Bosons in a Landau level at ν = 20 with V₀, V₂ and V₄ repulsion: bounds in the thermodynamic limit

Bosons are restricted to a Landau level of the infinite plane, at filling ν = 20. Pairs of relative angular momentum m have the energies V₀ = 1, V₂ = 0.5 and V₄ = 0.25, and the others none. The magnetic length is 1. Bound e, the least energy per particle of a translation-invariant state.

Bounds are rounded outwards (lower ones down, upper ones up). Gaps come from the printed numbers.

Uncorrelated bosons have e₀ = 2ν Σ V_m = 70. A condensate with one vortex per cell has e = ν Σ_G u(G) over the reciprocal lattice, with u = Σ V_m L_m(G²) exp(−G²/2) = (7/4 − 2 G² + G⁴ − (1/6) G⁶ + (1/96) G⁸) exp(−G²/2). Averaged over translations, these bound e from above. Each u is taken at the unrounded G, and r collects the further shells and the rounding.
Triangular, G ≈ 0, 2.69, 4.67, 5.39: 20·[1.75 + 6·0.135 + 6·0.0197 + 6·0.00205 + r] ≤ 53.85, with r ≈ 0.002.
Square, G ≈ 0, 2.51, 3.54, 5.01: 20·[1.75 + 4·0.154 + 4·0.119 + 4·0.00730 + r] ≤ 57.52, with r ≈ 0.0044.
Centred rectangular of aspect 6.5 (the best of 32 further shapes), G ≈ 0, 1.39, 2.78, 4.17: 20·[1.75 + 2·0.214 + 2·0.131 + 2·0.0577 + r] ≤ 53.85, with r ≈ 0.137.

The pair projector on m has the Fourier transform 4π L_m(q²) exp(−q²/2), with Laguerre's L_m. A positive-definite interaction costs at least its Hartree energy less its self-energy, which for that projector is ν − (−1)^m per particle. Pairs with odd m don't occur, so their energies can be changed freely, and the others can be lowered. So use any pair energies w_m with w_m ≤ V_m for even m and P(x) = Σ w_m L_m(x) ≥ 0 for x = q² ≥ 0. Then e ≥ 19 Σ_even w_m + 21 Σ_odd w_m.
With w₀, …, w₃ = 1, 0.36, 0.5, 0, Σ w_m L_m(x) = 1.86 − 1.36 x + 0.5 x²/2!. An exact root count shows P ≥ 0, with a local minimum of 0.010 at q ≈ 1.65. So e ≥ 19·1.5 + 21·0.36 ≥ 36.06.
With w₀, …, w₇ = 1, 0.511, 0.489, 0.319, 0.25, 0.088, 0, −0.011, Σ w_m L_m(x) = 2.646 − 3.809 x + 3.595 x²/2! − 1.814 x³/3! + 0.305 x⁴/4! + 0.143 x⁵/5! − 0.077 x⁶/6! + 0.011 x⁷/7!. An exact root count shows P ≥ 0, with local minima of 0.00030 at q ≈ 1.31, 0.0050 at q ≈ 2.76 and 6.6 at q ≈ 4.70. So e ≥ 19·1.739 + 21·0.907 ≥ 52.08.

The table gives the best such bound, with w_m to six places, as more m are used, so its rows are separate certificates that can beat the more coarsely rounded working above. It also describes the dual optimum (uncertified): the rings where P = 0, which carry all its structure factor, and its pairs per particle in each channel, which would be 40 without correlations.
m ≤ | e ≥ | gap | first rings, q | pairs, m = 0, 2, … | time
1 | 19.00 | 216% | – | 19.0 | 90 ms
3 | 36.18 | 109% | 1.65 | 31.1, 10.1 | 0.3 s
5 | 49.34 | 28% | 1.35, 2.93 | 40.4, 9.71, 16.6 | 0.4 s
7 | 52.11 | 11% | 1.31, 2.76, 4.73 | 45.0, 0, 28.6, 91.4 | 0.3 s
9 | 52.11 | 11% | 1.31, 2.75, 4.73 | 45.0, 0, 28.4, 91.3 | 0.3 s
13 | 52.34 | 9.3% | 1.32, 2.72, 4.53 | 44.8, 0, 30.1, 86.0 | 0.5 s
21 | 52.34 | 9.3% | 1.31, 2.72, 4.50 | 44.8, 0, 30.2, 85.8 | 0.9 s
33 | 52.35 | 9.3% | 1.32, 2.72, 4.49 | 44.8, 0, 30.3, 85.6 | 2 s
So 52.35 ≤ e ≤ 53.85, with the lower bound from the row m ≤ 33, whose own certificate isn't printed. Gaps are shares of e₀ − 53.85 = 16.15, and include the trial state's error.

Other fillings, with m ≤ 21:
ν | e ≥ | e ≤ | best state tried
2/3 | 0.96 | 1.80 | centred rectangular of aspect 6.5
3/2 | 3.17 | 4.04 | centred rectangular of aspect 6.5
3 | 7.16 | 8.08 | centred rectangular of aspect 6.5
6 | 15.13 | 16.16 | centred rectangular of aspect 6.5